Pair binding on a seven-site cluster with seven bonds in the repulsive Hubbard model, over a range of U

The seven sites have one orbital each, and the seven bonds are 1–2, 4–5, 1–3, 1–4, 1–5, 1–6 and 1–7. The Hamiltonian is H = −t Σ hᵢⱼ + U Σ nᵢ↑nᵢ↓, where hᵢⱼ = Σσ (c†ᵢσ cⱼσ + h.c.) hops along a bond. Here t = 1, so energies are in units of t.

E(N) is the lowest energy of this finite model with N electrons, and Δ = E(10) + E(8) − 2E(9) is negative when a pair binds. What is its sign throughout 1.5 ≤ U ≤ 3?

Lower bounds are rounded down, intervals where Δ's sign is proved are rounded inwards, and those that contain a change of sign outwards. Percentages come from the printed intervals.

The one-electron levels are −2.681, −0.642, 0 (three times), 1 and 2.323, so nine free electrons leave an open shell, with five in the three orbitals at 0. Values on a grid prove nothing in between, but each E is a minimum of functions linear in U, and so is concave. It therefore lies above the chord through any two lower bounds, between their points, and below the straight line ⟨H(U)⟩ of any one trial state, whose slope is that state's number of doubly occupied sites. The lower bounds below come from verified Cholesky factorizations (the numbers of multiplets are 1225 for N = 8, 735 for N = 9 and 441 for N = 10; 1.4 s in all), and the lines from the lowest state at each point, rounded upwards.

U | E(8) ≥ | line above E(8) | E(9) ≥ | line above E(9) | E(10) ≥ | line above E(10)
1.5 | −3.7692 | −6.3858 + 1.7445U | −2.3728 | −6.4167 + 2.696U | −0.9915 | −6.4412 + 3.6332U
1.75 | −3.3400 | −6.2972 + 1.69U | −1.7051 | −6.3365 + 2.6466U | −0.0888 | −6.3696 + 3.5892U
2 | −2.9241 | −6.1989 + 1.6375U | −1.0494 | −6.2469 + 2.5989U | 0.8032 | −6.29 + 3.5467U
2.5 | −2.1301 | −5.9806 + 1.5403U | 0.2273 | −6.0468 + 2.5097U | 2.5564 | −6.1128 + 3.4678U
2.8 | −1.6761 | −5.8412 + 1.4876U | 0.9728 | −5.9183 + 2.4612U | 3.5902 | −5.9995 + 3.425U
2.9 | −1.5281 | −5.7941 + 1.4711U | 1.2035 | −5.2431 + 2.223U | 3.9320 | −5.9612 + 3.4115U
3 | −1.3818 | −5.7469 + 1.4551U | 1.4254 | −5.2237 + 2.2165U | 4.2647 | −5.3123 + 3.1924U

The lines above the mean of E(8) and E(10) from U = 2 and 2.5 meet at U ≈ 2.24588, at a height of −0.4229. The rival chord, under E(9), is at −0.4216 there and clears both ends too, so Δ < 0 on that whole interval. Between U = 2.9 and 3, the chord under E(9) minus the line −5.87765 + 2.4413U above the mean of E(8) and E(10) goes from 0.00138 to −0.02085, which gives Δ < 0 from 2.9 up to 2.906. Between U = 3 and 2.9, the chord under the mean of E(8) and E(10) minus the line −5.2237 + 2.2165U above E(9) goes from 0.01565 to −0.0022, which gives Δ > 0 from 3 down to 2.913. The points were chosen one at a time, each near the middle of a long stretch that was still open. Using every interval's chords and the lines from its two ends, they decide this much:

point added | proved | share of the range left open
1.5 and 3 | Δ < 0 on (1.5, 1.54); Δ > 0 on (2.96, 3) | 95%
2 | Δ < 0 on (1.5, 1.67) and (1.81, 2.09); Δ > 0 on (2.95, 3) | 67%
2.5 | Δ < 0 on (1.5, 1.67) and (1.81, 2.62); Δ > 0 on (2.94, 3) | 31%
2.8 | Δ < 0 on (1.5, 1.67) and (1.81, 2.88); Δ > 0 on (2.93, 3) | 13%
1.75 | Δ < 0 on (1.5, 2.88); Δ > 0 on (2.93, 3) | 3.3%
2.9 | Δ < 0 on (1.5, 2.906); Δ > 0 on (2.91, 3) | 0.27%

Δ changes sign somewhere in 2.906 ≤ U ≤ 2.910. Repulsion alone thus binds a pair here: at U = 2.8, two copies of the cluster gain at least 0.0310 (in units of t) by holding 8 and 10 electrons instead of 9 each.